A particle in an octomino

· A · ·
· B C D
E F G ·
H · · ·

A to H are unit squares. Bound the lowest eigenvalue λ of the continuum −∇² in the lettered region, with ψ = 0 on its walls. How is the kinetic energy shared between the directions?

Bounds, including the ranges in percent, are rounded outwards (lower ones down, upper ones up). Gaps and those ranges come from the printed bounds.

Enlarging the region lowers λ, so the enclosing 4×4 box gives λ ≥ π²(1/16 + 1/16) ≥ 1.233. Rounding it into a disc of the same area 8 also lowers it (Faber–Krahn), so λ ≥ 2.4048²π/8 ≥ 2.271. Along a wall-to-wall chord of length ℓ, the kinetic energy is at least π²/ℓ² per unit probability. Summed over the axis-parallel chords through a point, 1/ℓ² is 1/9 + 1/9 = 2/9 in B and F; 1/9 + 1/4 = 13/36 in C, E and G; 1/9 + 1 = 10/9 in A and D; 1/4 + 1 = 5/4 in H. So λ ≥ 2π²/9 ≥ 2.193.

The inscribed 2×2 rectangle BCFG gives λ ≤ π²/2 ≤ 4.935. A better trial state mixes the normalized ground states of four rectangles, each extended by zero: u₁ on BCFG (2×2, level 4.935), u₂ on ABF (1×3, level 10.97), u₃ on BCD (3×1, level 10.97) and u₄ on EFG (3×1, level 10.97). Where they overlap, (∫uᵢuⱼ, ∫∇uᵢ·∇uⱼ) is (0.486, 1.74) for u₁u₂, u₁u₃ and u₁u₄; (0.256, 0.563) for u₂u₃ and u₂u₄. These are rounded to the safe side, and ψ = 10u₁ + u₂ + u₃ + u₄ has ∫ψ² ≥ 133.184 and ∫|∇ψ|² ≤ 633.062, so λ ≤ 4.754.

Hersch's method gives each shared edge its own number p, and adds p∫ψ² over that edge to the energy on one side and −p∫ψ² on the other, which changes nothing in total. Each square then separates into intervals with these Robin coefficients at their ends (∞ at walls), and λ is at least the lowest square's level. The table gives each interval's two coefficients and its ground state, with rounded constants and coordinates measured within the square, and adds up the exact levels, each rounded down.

square | x ends: ground state | y ends: ground state | level ≥
A | (∞, ∞): sin(πx) | (−2.4, ∞): sinh(2.36(1−y)) | 9.86 − 5.56 = 4.30
B | (∞, 0.4): sin(1.79x) | (−0.3, 2.4): sin(0.891(1−y) + 0.36) | 3.20 + 0.79 = 3.99
C | (−0.4, 2.4): sin(0.783(1−x) + 0.32) | (0.5, ∞): sin(1.84(1−y)) | 0.61 + 3.37 = 3.98
D | (−2.4, ∞): sinh(2.36(1−x)) | (∞, ∞): sin(πy) | −5.56 + 9.86 = 4.30
E | (∞, −1.5): sinh(1.29x) | (2.4, ∞): sin(2.36(1−y)) | −1.66 + 5.58 = 3.92
F | (1.5, −0.1): sin(0.914x + 0.55) | (∞, 0.3): sin(1.74y) | 0.83 + 3.03 = 3.86
G | (0.1, ∞): sin(1.63(1−x)) | (∞, −0.5): sin(1.17y) | 2.66 + 1.35 = 4.01
H | (∞, ∞): sin(πx) | (∞, −2.4): sinh(2.36y) | 9.86 − 5.56 = 4.30

Hence λ ≥ 3.86, set by F. Subdividing tightens this. Each row below uses the optimal p on its grid for the lower bound, and Rayleigh–Ritz with piecewise biquadratic functions for the upper one. Graded parts grow as 1:3:5:… from both ends.

parts per side | numbers p | functions | lower | upper | gap/upper | time
1 | 8 | 17 | 3.97 | 4.41 | 10% | 6 ms
2 equal | 48 | 97 | 4.10 | 4.34 | 5.5% | 10 ms
4 equal | 224 | 449 | 4.20 | 4.32 | 2.8% | 30 ms
8 equal | 960 | 1921 | 4.255 | 4.303 | 1.1% | 80 ms
8 graded | 960 | 1921 | 4.276 | 4.299 | 0.54% | 90 ms
16 graded | 3968 | 7937 | 4.2914 | 4.2980 | 0.15% | 0.4 s

The certificate's 3.86 closes 78% of the gap between Faber–Krahn's 2.271 and the upper bound 4.2980.

Let T be the ground state's kinetic energy along the x axis. Multiplying that term by t is the same as dividing lengths along the axis by √t, and the new level is at most 4.2980 + (t − 1)T.

t | lower | upper | hence
0.25 | 2.4923 | 2.4986 | T ≤ 2.41
0.64 | 3.5398 | 3.5484 | T ≤ 2.11
0.81 | 3.9058 | 3.9155 | T ≤ 2.07
1.21 | 4.684 | 4.698 | T ≥ 1.83
1.44 | 5.098 | 5.113 | T ≥ 1.81
4 | 8.989 | 9.023 | T ≥ 1.56

With 4.2914 ≤ λ ≤ 4.2980, T is 42% to 49% of λ along x (the best trial state has 45.5%).